Weighted Anderson clusters for the spin-(3/2, ½) Heisenberg chain with three-site exchange

Each cell n ∈ ℤ has spins aₙ and bₙ of lengths 3/2 and ½ (ħ = 1), and

H = Σₙ [aₙ·bₙ + bₙ·aₙ₊₁ + 0.25 {bₙ·aₙ₊₁, aₙ₊₁·bₙ₊₁}],

where braces are an anticommutator. Bound the ground-state energy per cell, e, by sharing each coupling among its copies in a finite cluster, equally and then optimally.

Gaps come from the printed, rounded bounds.

If the translates of K add up to H, then e is at least K's lowest level. All bounds are verified and rounded outwards. On the consecutive sites b₁, a₂, b₂, equal shares give

K = a₂·b₂ + b₁·a₂ + (1/4) {b₁·a₂, a₂·b₂}.

The sectors of K begin at −1.71875 for total spin ½ (1 multiplet), −1.34375 for 3/2 (2) and 1.78125 for 5/2 (1). So e ≥ −1.71875.

On the consecutive sites a₁, b₁, a₂, b₂ (written a₁…b₂), equal shares give

K = (1/2) (a₁·b₁ + a₂·b₂) + b₁·a₂ + (1/4) {b₁·a₂, a₂·b₂}.

For total spin 2, with a₁ + b₁ and a₁ + b₁ + a₂ of lengths (1, 3/2), (2, 3/2), (1, 5/2) or (2, 5/2), the matrix is [[−1/32, 47√3/80, 9/32, 21√7/160], [47√3/80, −57/160, 33√3/160, 9√21/160], [9/32, 33√3/160, −85/64, 69√7/320], [21√7/160, 9√21/160, 69√7/320, −11/320]]. The sectors of K begin at −1.34375 for total spin 0 (2 multiplets), −1.447 for 1 (4), −1.5983 for 2 (4), −1.591 for 3 (3) and 1.78125 for 4 (1). So e ≥ −1.599.

The lowest multiplet has ⟨a₁·b₁⟩ = −0.93 and ⟨a₂·b₂⟩ = −0.70. To first order, moving part of a positive coupling to a copy with a higher mean raises the level. Optimizing and rounding gives

K = 0.3 a₁·b₁ + 0.7 a₂·b₂ + b₁·a₂ + 0.25 {b₁·a₂, a₂·b₂}.

The sectors of K begin at −1.34375 for total spin 0, −1.446 for 1, −1.581 for 2, −1.374 for 3 and 1.78125 for 4. So e ≥ −1.581. This cluster's −1.580 in the table below uses the shares before rounding.

Matrix-product states of bond dimension χ give e ≤ −1.520 (χ = 2), −1.5313 (χ = 4) and −1.5322 (χ = 8 to 48). For 8 of the 13 clusters tried, picked by their results, the table has the lower bound with equal shares, that level's total spin, and the bound with optimized shares. A gap is the distance to −1.5322 as a fraction of |e| ≈ 1.5322.

cluster | spins | states | equal shares | total spin | gap | optimized | gap | time
b₁a₂b₂ | 3 | 16 | −1.71875 | ½ | 12% | −1.71875 | 12% | 0.01 s
a₁…b₂ | 4 | 64 | −1.599 | 2 | 4.4% | −1.580 | 3.1% | 0.01 s
a₁…a₃ | 5 | 256 | −1.742 | 7/2 | 14% | −1.555 | 1.5% | 0.05 s
a₁…b₃ | 6 | 512 | −1.574 | 3 | 2.7% | −1.549 | 1.1% | 0.08 s
a₁…a₄ | 7 | 2048 | −1.648 | 9/2 | 7.6% | −1.5421 | 0.65% | 0.4 s
a₁…b₄ | 8 | 4096 | −1.570 | 4 | 2.5% | −1.5405 | 0.54% | 0.9 s
b₁…b₅ | 9 | 8192 | −1.579 | 7/2 | 3.1% | −1.5394 | 0.47% | 1 s
a₁…a₅ | 9 | 16384 | −1.609 | 11/2 | 5.0% | −1.5379 | 0.37% | 9 s

So −1.5379 ≤ e ≤ −1.5322. The lower bound comes from the row a₁…a₅, by a separate certificate that is not printed. Optimized, a₁…a₃ already beats the −1.570 of eight spins with equal shares. On a₁…a₄ optimizing gains 0.1059. With the rest kept equal, reweighting aₙ·bₙ and bₙ·aₙ₊₁ alone recovers over 99.9% of the unrounded gain; {bₙ·aₙ₊₁, aₙ₊₁·bₙ₊₁} alone, under 0.1%.

On a₁…a₅, the rounded shares below, listed from left to right, prove e ≥ −1.5396. This cluster's −1.5379 in the table above uses the shares before rounding. At the optimum, some state of the lowest level gives all copies of a term one mean. The means are uncertified.

term | copies' means at equal shares | new shares | common mean at the optimum | trial state
aₙ·bₙ | −1.19, −1.02, −0.85, −0.62 | 0.05, 0.31, 0.44, 0.2 | −0.968 | −0.967
bₙ·aₙ₊₁ | −0.62, −0.85, −1.02, −1.19 | 0.2, 0.44, 0.31, 0.05 | −0.968 | −0.967
{bₙ·aₙ₊₁, aₙ₊₁·bₙ₊₁} | 0.90, 1.01, 0.90 | 0.07, 0.11, 0.07 | 1.591 | 1.608

Periodic rings have the uncertified energies per cell −1.5420 for 3 cells (below [−1.5379, −1.5322]), −1.5347 for 4 (inside) and −1.5330 for 5 (inside).

With coupling J on {bₙ·aₙ₊₁, aₙ₊₁·bₙ₊₁}, the cluster a₁…b₂ has these rounded best shares. The upper bounds use χ ≤ 16.

J | equal-share bound | shares of aₙ·bₙ | e ≥ | e ≤
0.125 | −1.810 | 0.75, 0.25 | −1.782 | −1.743
0.375 | −1.780 | 0, 1 | −97/64 | −1.366
0.5 | −1.970 | 0, 1 | −1.6875 | −1.406
0.75 | −2.356 | 0, 1 | −2.03125 | −1.687